Weighted clusters for the spin-1 bilinear-biquadratic model on the kagome lattice, b = 0.8

Spins 1 sit on the infinite kagome lattice (3.6.3.6). Its 2D cell has three sites (A1 to A3), and A2(0,1) is A2 shifted by (0,1) cells. Each cell's six bonds are equivalent, with J = 1: A1–A2, A1–A2(0,1), A1–A3, A1–A3(−1,1), A2–A3, A2–A3(−1,0).
H = Σ J [Sᵢ·Sⱼ + b (Sᵢ·Sⱼ)²] counts each bond once, with b = 0.8 and ħ = 1. Bound the ground-state energy per site, e.

Bounds are rounded outwards (lower ones down, upper ones up). Unless stated otherwise, gaps and percentages come from the printed numbers.

Let c be the mean of ⟨S·S⟩ over the bonds and q that of ⟨(S·S)²⟩ over the bonds. Then e = 2c + 1.6 q. One bond has S·S = −2, −1, 1 at total spin 0, 1, 2, with levels 1.2, −0.2, 1.8. Term by term, e ≥ −2 × 0.2 = −0.4000.

Any state bounds e from above. These repeat a unit along the given cell vectors, perhaps with commuting or disjoint gates on top, so that interval arithmetic can evaluate them on the infinite lattice.
optimized unit | repeated by | e ≤
three unentangled spins | (1,0) (0,1) | 1.4182
one 9-site cluster | (1,1) (1,−2) | 0.8108
one 9-site cluster joined by three 3-site gates | (1,1) (1,−2) | 0.8106

For Anderson's cluster bound, spread one cell's total couplings, 6 for c and 4.8 for q, over the matching terms in a cluster, to make an operator W. Averaged over its symmetry copies, ⟨W⟩ = 3e in the ground state, so e ≥ λ/3 for its lowest eigenvalue λ. The weights can be tuned, and other terms added with weights that cancel over equivalent places, since neither changes that average. These are six of 33 clusters tried with tuned weights, each the best trade-off of bound and simplicity in its size range, except III, picked as a weaker contrast:
I, A1 with three of its four neighbours: A1, A2, A3, A2(0,1)
II, A1 with its four neighbours: A1, A2, A3, A2(0,1), A3(−1,1)
III, a hexagon: A1, A3, A2(1,0), A1(1,0), A3(0,1), A2(0,1)
IV, a triangle with four of its six neighbours: A1, A2, A3, A1(1,−1), A3(−1,1), A2(1,0), A2(0,1)
V, A1 with its four neighbours and three further sites: A1, A2, A3, A2(0,1), A3(−1,1), A2(−1,1), A1(−1,1), A2(1,0)
VI, A1 with its four neighbours and four further sites: A1, A2, A3, A2(0,1), A3(−1,1), A2(−1,1), A1(−1,1), A2(1,0), A1(1,−1)

The table has certified lower bounds on e, with the number of free weights in brackets. The gap is from a row's best bound to the best trial state's energy, relative to 1.3227, that state's depth below the infinite-temperature energy 32/15.
cluster | sites | bonds | equal weights | tuned weights | added pair terms | added four-site terms | gap | seconds
I | 4 | 4 | 0.0693 | 0.2595 (6) | none free | none free | 42% | <0.1
II | 5 | 6 | 0.2287 | 0.5411 (2) | none free | none free | 20% | 0.1
III | 6 | 6 | 0.0317 | none free | none free | none free | 59% | <0.1
IV | 7 | 9 | 0.2771 | 0.5539 (8) | 0.5550 (12) | 0.5553 (21) | 19% | 0.4
V | 8 | 10 | 0.3484 | 0.5572 (18) | 0.5651 (40) | 0.5710 (139) | 18% | 17
VI | 9 | 12 | 0.3169 | 0.5680 (10) | 0.5870 (22) | not run | 17% | 4
On VI, tuned weights close 51% of the gap from 0.3169 and added pair terms 3.8%. The 5 sites of II beat the 6 of III by 0.5094.

Number the sites of VI from 1 to 9. Each row's terms share its weight evenly.
for | terms | equal weight | mean in a ground state of that W | tuned weight
c | 1–2, 1–4 | 1 | −0.891 | 0.87
c | 1–3, 1–5 | 1 | −0.333 | 2.26
c | 2–3, 4–5 | 1 | −0.504 | 0.88
c | 3–8, 5–6 | 1 | −0.846 | 1.04
c | 3–9, 5–7 | 1 | −0.846 | 1.04
c | 6–7, 8–9 | 1 | −1.000 | −0.09
q | 1–2, 1–4 | 0.8 | 1.066 | 0.55
q | 1–3, 1–5 | 0.8 | 1.267 | 1.94
q | 2–3, 4–5 | 0.8 | 1.224 | 0.6
q | 3–8, 5–6 | 0.8 | 1.079 | 0.91
q | 3–9, 5–7 | 0.8 | 1.079 | 0.91
q | 6–7, 8–9 | 0.8 | 1.000 | −0.11
Equal weights let c be −1.000 on 6–7 but −0.333 on the equivalent 1–3. Tuning gives these two terms the weights −0.045 and 1.1, and both means become −0.649 in a mixture of the tuned W's lowest states. For total Sᶻ = 0, 1, 2, 3, 4, W's lowest levels are 1.7036, 1.7043, 1.7043, 1.7043, 1.8967, and no other sector goes below the least of them. With these rounded weights, interval Cholesky factorization proves W ≥ 1.7036, so e ≥ 0.5678. The table's 0.5680 comes from a separate certificate, with the weights tuned to seven decimals.

That optimum still tells apart operators that the lattice makes equivalent. Added terms equalize the sets (a), (b) and (c) in turn, each the best of up to four tried, using eight of the twelve further free weights.
set | added terms | mean just before its turn | weight
(a) | S·S on 1–7, 1–9 | 0.166 | 0.071
(a) | S·S on 2–4 | −0.360 | −0.128
(a) | S·S on 2–8, 4–6 | 0.089 | −0.023
(a) | S·S on 3–5 | −0.071 | 0.08
(b) | (S·S)² on 1–7, 1–9 | 1.351 | 0.062
(b) | (S·S)² on 2–4 | 1.209 | −0.133
(b) | (S·S)² on 2–8, 4–6 | 1.327 | −0.005
(b) | (S·S)² on 3–5 | 1.330 | 0.076
(c) | S·S on 1–6, 1–8 | 0.216 | −0.101
(c) | S·S on 2–5, 3–4 | 0.275 | 0.047
(c) | S·S on 2–9, 4–7 | 0.347 | 0.054
The twelve earlier weights are now 1.071, 2.14, 0.862, 0.966, 0.977, −0.016, 0.801, 1.83, 0.589, 0.867, 0.775, −0.062. With this rounding, W ≥ 1.7475, so e ≥ 0.5825, a gain of 0.0147. With unrounded weights, the three steps bring 57%, 30% and 13% of the gain. The table's 0.5870 comes from a separate certificate, with all 22 free weights tuned to seven decimals.

The best lower bound is the table's entry for VI with added pair terms, whose certificate isn't printed. So 0.5870 ≤ e ≤ 0.8106, which is 0.6076 to 0.8312 below the unentangled state's 1.4182. Diagonalizing 12 sites with periods (2,−2) (1,1) gives an uncertified 0.6165.
uncertified mean | optimum of cluster VI | best trial state | difference × coefficient in e
c | −0.6435 | −0.5362 | 0.2146
q | 1.1712 | 1.1769 | 0.0091
The last column adds up to 0.2237, which differs from cluster VI's gap of 0.2236 owing to rounding.

Retuning cluster V, without added terms, at other values of b gives these bounds, beside its uncertified means:
b | e ≥ | c | q
0.2 | −0.9500 | −0.75 | 1.38
0.4 | −0.4186 | −0.72 | 1.29
0.6 | 0.0815 | −0.69 | 1.22
1 | 1.0154 | −0.62 | 1.13
1.2 | 1.4599 | −0.59 | 1.10
1.6 | 2.3210 | −0.54 | 1.06
Used as a trial state at another b, the original ground state has energy e + (2q)(b − 0.8), which can't be below that row's bound. Since e ≤ 0.8106, b = 0.2 gives q ≤ (−0.9500 − 0.8106)/(−1.2) ≤ 1.468.